Laser alignment of 1-bromo-1,1-dichloroethane at 100 GW/cm²

Treat 1-bromo-1,1-dichloroethane (SMILES CC(Cl)(Cl)Br) as a rigid rotor with polarizabilities 12.67, 11.52 and 10.2 Å³ along its principal axes of inertia a, b and c (B3LYP/def2-SVPD), in a linearly polarized, nonresonant laser. With no angular momentum about the polarization, a state is a function of the polarization's direction n = (x, y, z) in that frame. In GHz, with L = −i n×∇ on the unit sphere, rounded rotational constants, a coupling of 0.3163 per Å³·GW/cm² and an isotropic shift dropped,

H = 2.31 L_x² + 1.44 L_y² + 1.16 L_z² − 78.1x² − 41.8y².

Ignoring nuclear spin, bound the ground level E, the distance δ to the lowest level that is odd under n → −n, and the alignment ⟨x²⟩. All claims are about this model, not about experiment.

Bounds, including derived ones, are rounded outwards (lower ones down, upper ones up). Percentages come from the printed numbers.

Write X = x², Y = y² and Z = z², so that X + Y + Z = 1. Since ‖(iL_x − w·yz)ψ‖² ≥ 0, L_x² ≥ w(Z − Y) − w²YZ for any real w, and cyclically for the other axes. The choices w = (−1.72, 6.745, −5.09) give

2.31 L_x² ≥ −3.9732(Z − Y) − 6.833904YZ,
1.44 L_y² ≥ 9.7128(X − Z) − 65.512836ZX,
1.16 L_z² ≥ −5.9044(Y − X) − 30.053396XY,

so H ≥ U ≈ −62.483X − 43.731Y − 13.686Z − 6.834YZ − 65.513ZX − 30.053XY. A quadratic on a triangle is lowest at a corner, or at a stationary point of an edge or of the inside. The corners give −62.483, −43.731 and −13.686, and the stationary points −63.549 at (0.872, 0, 0.128) and −63.545 at (0.812, 0.188, 0). Hence E ≥ −63.55, where the potential alone gives −78.1.

The table shows what each square is worth, with the other w's optimized again. If the w's add to zero, U is the local energy of the exponential of a quadratic form, as in Barta's method. Slack is the distance to the best upper bound below, −62.369575926, relative to the zero-point energy 15.7.

choice | bound | slack
all three free | −63.55 | 7.5%
sum zero: (−1.67, 6.75, −5.08) | −63.56 | 7.6%
without 2.31 L_x² | −63.67 | 8.3%
without 1.44 L_y² | −70.83 | 54%
without 1.16 L_z² | −67.44 | 32%

Here the third free parameter gains almost nothing over Barta's form.

From above, |x|⁵ has ⟨x²⟩ = 11/13 and energy 2.6·25/9 − 78.1·11/13 − 41.8/13, so E ≤ −62.07, too high by 1.9% of the zero-point energy. To converge, keep the spherical harmonics of one parity up to degree J (Ritz's upper bound), and among the rest replace the potential by −78.1. That lowers H and leaves only degree J + 2 coupled, while higher degrees lie above 1.16(J + 4)(J + 5) − 78.1.

J (even, odd) | E | odd level | δ | time
0, 1 | [−80, −39] | [−75, −52] | [−36, 28] | 10 ms
2, 3 | [−68.0, −58.7] | [−63.9, −61.1] | [−6, 7] | 10 ms
4, 5 | [−62.63, −62.06] | [−62.41, −62.29] | [−0.35, 0.34] | 10 ms
6, 7 | [−62.374, −62.358] | [−62.3650, −62.3630] | [−0.007, 0.011] | 20 ms
8, 9 | [−62.36962, −62.36941] | [−62.364472, −62.364452] | [0.00493, 0.00517] | 30 ms
10, 11 | [−62.3695762, −62.3695746] | [−62.36446836, −62.36446825] | [0.0051062, 0.0051080] | 40 ms
12, 13 | [−62.369575936, −62.369575926] | [−62.364468344, −62.364468340] | [0.00510758, 0.00510760] | 70 ms

This passes the three squares at J = 4. Without the laser δ would be 2.6, so it is now 0.0020 of that. E is concave in the coefficient 78.1 of −x², with slope −⟨x²⟩. It is at least −61.6964 at 77.3 and −63.0439 at 78.9, and at most −62.3695 midway. So (−61.6964 + 62.3695)/0.8 ≤ ⟨x²⟩ ≤ (−62.3695 + 63.0439)/0.8, and the a axis of 1-bromo-1,1-dichloroethane has 0.8413 ≤ ⟨x²⟩ ≤ 0.8430. The last Ritz state has means (0.842, 0.089, 0.069) for (X, Y, Z), uncertified.

Gaps and ratios use the printed bounds unless stated. Intermediate decimals and uncertified values are each rounded from full precision.